24 + 10 unequal charges on the sphere S² with the Yukawa repulsion exp(−2r)/r

34 classical particles lie on the unit sphere in ℝ³: 24 of kind A with charge q = 1 and 10 of kind B with charge q = 2. A pair at chord distance r has the energy qq′ times exp(−2r)/r. Enclose the lowest total energy E₀.

Bounds are rounded outwards (lower ones down, upper ones up). Unless stated otherwise, gaps come from the printed bounds, and shares of the gap are rounded so that they add up.

Write exp(−2r)/r as f(t), with t = x·y = 1 − r²/2. The zonal polynomials of S² are P₁ = t, P₂ = (3t² − 1)/2, P₃ = (5t³ − 3t)/2, P₄ = (35t⁴ − 30t² + 3)/8, … By the addition theorem, Σ_ij z_i z_j P_k(t_ij) ≥ 0 for any weights z.

First take z = q. Then any h = Σ c_k P_k ≤ f with c₁, c₂, … ≥ 0 gives E₀ ≥ [1936c₀ − 64h(1)]/2, as Σq = 44 and Σq² = 64. That is the Delsarte–Yudin problem for M = 121/4 ≈ 30.25 equal particles. If their low multipoles vanished, a particle's partners would have Σ t^j = M⟨t^j⟩ − 1, with the uniform average ⟨t^j⟩, that is −1, 9.0833, −1, 5.05, −1, 3.3214, … The best h of degree m touches f at the nodes t of their Gauss or Radau rule, with weights w, and proves 32 Σ w f. The table skips some m, and uses the unrounded t and w.
m | t (w) | f(t) | lower bound
1 | −0.034 (29.25) | 0.03917 | 36.6
2 | −1 (7.28), 0.286 (21.97) | 0.009158, 0.07670 | 56.0
3 | −0.594 (14.52), 0.518 (14.73) | 0.01575, 0.1430 | 74.7
4 | −1 (3.21), −0.321 (14.83), 0.622 (11.21) | 0.009158, 0.02382, 0.2024 | 84.8
5 | −0.787 (7.96), −0.052 (12.8), 0.697 (8.49) | 0.01207, 0.03793, 0.2706 | 92.17
9 | −0.985 (1.25), −0.751 (5.68), −0.275 (8.32), 0.291 (8.32), 0.767 (5.68) | 0.009327, 0.01267, 0.02570, 0.07762, 0.3740 | 98.13

A single h touches f at the same t for all pairs, whatever their charges. Instead give pairs of the kinds a and b their own h_ab = c_ab + Σ G_k[a, b] P_k ≤ f. If the matrices G_k are positive semidefinite, each multipole term T_k = ½ Σ_ij q_i q_j G_k[a_i, a_j] P_k(t_ij) is nonnegative, and E is a constant plus Σ_pairs qq′(f − h_ab) + Σ T_k. A certificate of degree 4, checked in interval arithmetic, is
h_AA = 0.11225 + 0.2343 P₁ + 0.2099 P₂ + 0.1426 P₃ + 0.0639 P₄
h_AB = 0.11045 + 0.2201 P₁ + 0.191 P₂ + 0.121 P₃ + 0.0488 P₄
h_BB = 0.10765 + 0.2068 P₁ + 0.1739 P₂ + 0.103 P₃ + 0.0374 P₄
The G_k pass an exact positivity test, with determinants 9.2×10⁻⁶, 2.1×10⁻⁵, 4.7×10⁻⁵, 8.4×10⁻⁶. The constant is qq′c_ab for each pair, less ½q² Σ_k G_k[a, a] for each particle:
E₀ ≥ 276 × 0.11225 + 480 × 0.11045 + 180 × 0.10765 − 12 × 0.6507 − 20 × 0.5211 = 85.1436.

Semidefinite programs give the best certificates. The middle columns are the dual optimum's nearest shell with at least 0.05 partners, as t (partners), and are uncertified.
degree | A around A | A around B | B around B | lower bound | seconds
1 | −0.014 (23) | −0.036 (24) | −0.06 (9) | 36.6 | 0.05
2 | 0.314 (17.75) | 0.283 (17.39) | 0.25 (7.11) | 56.1 | 0.07
4 | 0.66 (9.89) | 0.617 (7.65) | 0.572 (4.43) | 85.19 | 0.1
7 | 0.811 (5) | 0.749 (4.06) | 0.681 (2.93) | 98.84 | 0.2
10 | 0.831 (3.01) | 0.767 (5.77) | 0.683 (1.03) | 100.088 | 0.3
16 | 0.831 (2.7) | 0.77 (6.18) | 0.696 (0.41) | 100.197 | 0.6
24 | 0.831 (2.71) | 0.771 (6.13) | 0.696 (0.44) | 100.202 | 0.9

The best of 800 numerical descents (point group C1) has its nearest pairs in these ranges (up to four in a row).
pairs | t (partners) | energy of all such pairs
A around A | 0.86 to 0.75 (3.83), 0.64 to −0.98 (19.17) | 37.125
A around B | 0.79 to 0.73 (3.8), 0.53 to 0.24 (5), 0.16 to −1 (15.2) | 45.325
B around B | 0.72 to 0.68 (2.4), 0.32 to 0.2 (1.8), 0.14 (0.2), 0.01 to −0.01 (0.6) | 17.998
So 100.202 ≤ E₀ ≤ 100.448. Relative to the upper bound, the gap is 2.3% with a single h of degree 9, and with matrices 64% at degree 1, 44% at 2, 15% at 4, 1.6% at 7, 0.36% at 10, 0.25% at 16 and 0.24% at 24.

From unrounded values, the last gap comes from f − h on AA pairs (29%), f − h on AB pairs (11%), T₁ (7%), T₂ (5%) and other terms, each no larger (48% in all). In the degree-24 certificate, the top eigenvectors of G₁, G₂, …, times the charges, weight a B 1.79, 1.7, 1.58, 1.43, 1.24, 1.02, 0.74, 0.37 times as much as an A, against the charge ratio 2.